Random springs in a harmonic triangular tube: the zero-point energy

Atoms of mass 1 on the infinite triangular tube (three legs, joined by a triangle of rungs at every step) have one displacement x each. A site has 2 leg bonds and 2 rung bonds. A bond costs ½K(x_i − x_j)², with K = 1 (leg) and 1 (rung), and each site has a tether ½x². Independently, with probability 1/2, each bond has its stiffness multiplied by 9.
Bound the quantum ground-state energy per atom, e, with ħ = 1.

Bounds and ranges, including those in percent, are rounded outwards (lower ends down, upper ends up). Gaps and other percentages come from the printed bounds.

Let ξ = 1 or 9 be the factor on a bond's stiffness, so that ξ_k = ⟨ξᵏ⟩ = 5, 41, 365, 3281. With D the force-constant matrix in mass-weighted coordinates, e = ½ tr √D per atom. This is 1.09027 to 1.09028 if every ξ = 1, and 2.90737 to 2.90738 if every ξ = 9. It is jointly concave in the ξ's and, as a trace norm, jointly convex in their square roots. By Jensen's inequality, the uniform crystal with ξ = 5 gives e ≤ 2.198, and that with ξ = 4 = ⟨√ξ⟩² gives e ≥ 1.980. Raising one ξ lowers D^(−1/2), and with it the slope of e in any other, so e is also concave in the probability. Two pure domains thus give e ≥ 1/2 × 1.09027 + 1/2 × 2.90737 ≥ 1.998.

At most μ₀ = 1 mode per atom can have ω > 0. The moments μ_k = tr Dᵏ per atom are sums over closed walks on the springs. Staying on one has the weight K(1/m_i + 1/m_j), and stepping to another at the same atom ±K/m (a tether is a spring with one end fixed). Using one bond j times brings a factor ξ_j:
μ₁ = 1 + 4ξ₁ = 21
μ₂ = 1 + 8ξ₁ + 8ξ₂ + 12ξ₁² = 669
μ₃ = 1 + 12ξ₁ + 24ξ₂ + 36ξ₁² + 16ξ₃ + 72ξ₁ξ₂ + 22ξ₁³ = 25295
μ₄ = 1 + 16ξ₁ + 48ξ₂ + 72ξ₁² + 64ξ₃ + 288ξ₁ξ₂ + 88ξ₁³ + 32ξ₄ + 192ξ₁ξ₃ + 108ξ₂² + 296ξ₁²ξ₂ + 16ξ₁⁴ = 1047589

Now 2e sums ω over the modes, and μ_k sums ω²ᵏ. By Hölder's inequality, e ≤ ½√(μ₀μ₁) ≤ 2.2913 and e ≥ ½√(μ₁³/μ₂) ≥ 1.8603. Polynomials that are nonnegative for ω ≥ 0 and have no odd power beyond ω, summed over the modes, do better:
(ω − 3)²(ω − 6)²(ω² + 18ω + 99) = ω⁶ − 108ω⁴ + 6075ω² − 26244ω + 32076 ≥ 0, so 52488e ≤ 32076μ₀ + 6075μ₁ − 108μ₂ + μ₃, or e ≤ 2.1471.
ω(ω − 4)²(ω − 7)²(149ω³ + 3278ω² + 25589ω + 74536) = 149ω⁸ − 20154ω⁶ + 987029ω⁴ − 25852400ω² + 58436224ω ≥ 0, so 116872448e ≥ 25852400μ₁ − 987029μ₂ + 20154μ₃ − 149μ₄, or e ≥ 2.0217.

Such polynomials with n double roots need the moments up to μ_2n, and the best roots are Gauss nodes. The moments are exact, from an expansion in the fluctuations of ξ with the listed number of terms.
n | μ_2n/μ_(2n−1) | terms | e ≥ | e ≤ | gap/upper bound | seconds from n − 1 to n
2 | 41.4 | 101 | 2.027 | 2.145 | 5.5% | 0.003
3 | 45.7 | 669 | 2.075 | 2.123 | 2.3% | 0.007
4 | 48.2 | 4118 | 2.0938 | 2.1167 | 1.1% | 0.02
5 | 49.9 | 23830 | 2.1020 | 2.1144 | 0.59% | 0.08
6 | 51.1 | 132164 | 2.1062 | 2.1134 | 0.34% | 0.6
8 | 52.8 | 3713921 | 2.11032 | 2.11271 | 0.11% | 25
In all, 2.11032 ≤ e ≤ 2.11271.

The random mixture lies 5.5% to 5.7% above two pure domains. At other probabilities, with n = 7:
probability | μ₁ | μ₂ | e ≥ | e ≤ | excess over domains
0.1 | 8.2 | 126.28 | 1.31091 | 1.31363 | 3.0% to 3.3%
0.25 | 13 | 301 | 1.6272 | 1.6315 | 5.3% to 5.7%
0.75 | 29 | 1133 | 2.5322 | 2.5356 | 3.2% to 3.4%
0.9 | 33.8 | 1457.48 | 2.76122 | 2.76413 | 1.3% to 1.5%